Lower bounds from spin-reflection positivity for an 11-site piece of the triangular lattice in the attractive Hubbard model

The sites, with one orbital each, lie on a triangular grid:

 1           2
   3   4   5   6
     7   8   9
      10  11

The 19 nearest-neighbour bonds are 3–4–5–6, 7–8–9, 10–11, 1–3, 2–5, 2–6, 3–7, 4–7, 4–8, 5–8, 5–9, 6–9, 7–10, 8–10, 8–11 and 9–11. The Hamiltonian is H = −t Σ hᵢⱼ + U Σ nᵢ↑nᵢ↓, where hᵢⱼ = Σσ (c†ᵢσ cⱼσ + h.c.) hops along a bond. Here t = 1 and U = −2, so energies are in units of t.

E(N) is the lowest energy of this finite lattice model with N electrons. We certify E(8) and its even neighbours.

Bounds are rounded outwards (lower ones down, upper ones up), unless marked ≈. Differences and percentages come from the printed numbers, and errors marked < are rounded up.

Every multiplet of 8 electrons has a state with four of each spin. Its amplitudes form a 330×330 matrix W, indexed by the up and down occupations a and b. H acts as L(W) = TW + WT + D∘W, where T is the one-body operator for four spinless fermions, ∘ multiplies entries and D(a, b) = −2a·b. So D is minus a Gram matrix.

Replacing a Hermitian W by |W| can't raise that term and changes no other, so some lowest state has W₀ ⪰ 0 (Lieb). If W ≻ 0 and L(W) ⪰ eW, then E(8) tr(W₀W) = tr(W₀L(W)) ≥ e tr(W₀W). This matrix form of Barta's bound needs only 330×330 factorizations for 108,900 amplitudes. The one-electron levels are −3.992, −2.244, −1.622, −0.503, −0.182, 0.541, 0.886, 1.347, 1.648, 2 and 2.122. W = 1 has L(W) = 2T − 8, so the lowest four give e ≈ 2×(−8.361) − 8 = −24.722. The best determinant found gives −19.93831 and a converged Lanczos vector −20.38421. Errors below are measured from the latter, as shares of the correlation energy between the two, 0.44590.

The matrix exp(−βT) is a number-projected BCS state, and multiplying its entries by exp(−gD), a Gutzwiller factor, keeps it positive. With tr W² = 1 and δ = 10⁻⁷ added to the diagonal, the largest e and the Rayleigh quotient bracket E(8) (a dash is below −100):

β | g = 0 | g = 0.05 | g = 0.1 | g = 0.2 | g = 0.3
0.3 | [−21.8, −16.8] | [−22.0, −16.3] | [−22.1, −15.8] | [−22.4, −14.8] | [−22.7, −13.8]
0.5 | [−21.04, −18.8] | [−21.15, −18.6] | [−21.31, −18.3] | [−21.7, −17.4] | [−22.0, −16.4]
0.7 | [−70, −19.63] | [−21.4, −19.58] | [−20.89, −19.42] | [−21.20, −18.8] | [−21.6, −17.9]
1.5 | [–, −19.90] | [−51, −20.10] | [−26.5, −20.21] | [−22.1, −20.10] | [−21.9, −19.60]
3 | [–, −19.82] | [−69, −20.06] | [−60, −20.21] | [−57, −20.21] | [−56, −19.82]
10 | [–, −19.82] | [–, −20.07] | [–, −20.22] | [–, −20.23] | [–, −19.85]

The best lower bound here, at β = 0.7 and g = 0.1, errs by 113%, and the best upper bound, at β = 10 and g = 0.2, by 35%. The latter state's own lower bound is worse than that of W = 1. Lanczos vectors grown from W = 1 needn't be positive, so δ is tuned for their lower bounds.

steps | least eigenvalue of W | δ | E(8) ≥ | error | E(8) ≤ | error
4 | −0.04 | 0.1 | −21.98 | 358% | −18.349 | 456%
8 | −0.009 | 0.1 | −20.97 | 131% | −20.159 | 51%
12 | −0.003 | 0.03 | −21.97 | 356% | −20.313 | 16%
16 | −0.003 | 0.1 | −22.56 | 488% | −20.3758 | 1.9%
24 | −10⁻⁴ | 0.001 | −20.54 | 35% | −20.38409 | 0.027%
32 | −6×10⁻⁶ | 10⁻⁴ | −20.412 | 6.2% | −20.38421 | <0.003%

After 86 Lanczos steps, W's eigenvalues begin 0.946, 0.182, 0.138, 0.115 and 0.100. With δ = 10⁻⁷ it proves −20.38423 ≤ E(8) ≤ −20.38421, in 0.6 s. Other sectors go the same way.

N | size of W | free electrons | E(N) ≥ | E(N) ≤ | E(N) − E(N − 2)
2 | 11 | −7.984 | −8.3304 | −8.3303 | –
4 | 55 | −12.472 | −13.5608 | −13.5607 | [−5.2305, −5.2303]
6 | 165 | −15.716 | −17.8201 | −17.8200 | [−4.2594, −4.2592]
8 | 330 | −16.722 | −20.3843 | −20.3842 | [−2.5643, −2.5641]
10 | 462 | −17.086 | −22.4577 | −22.4576 | [−2.0735, −2.0733]
12 | 462 | −16.004 | −23.4676 | −23.4674 | [−1.0100, −1.0097]

So at N = 8 the next pair costs 0.4906 to 0.4910 more than the last, against 0.642 for free electrons.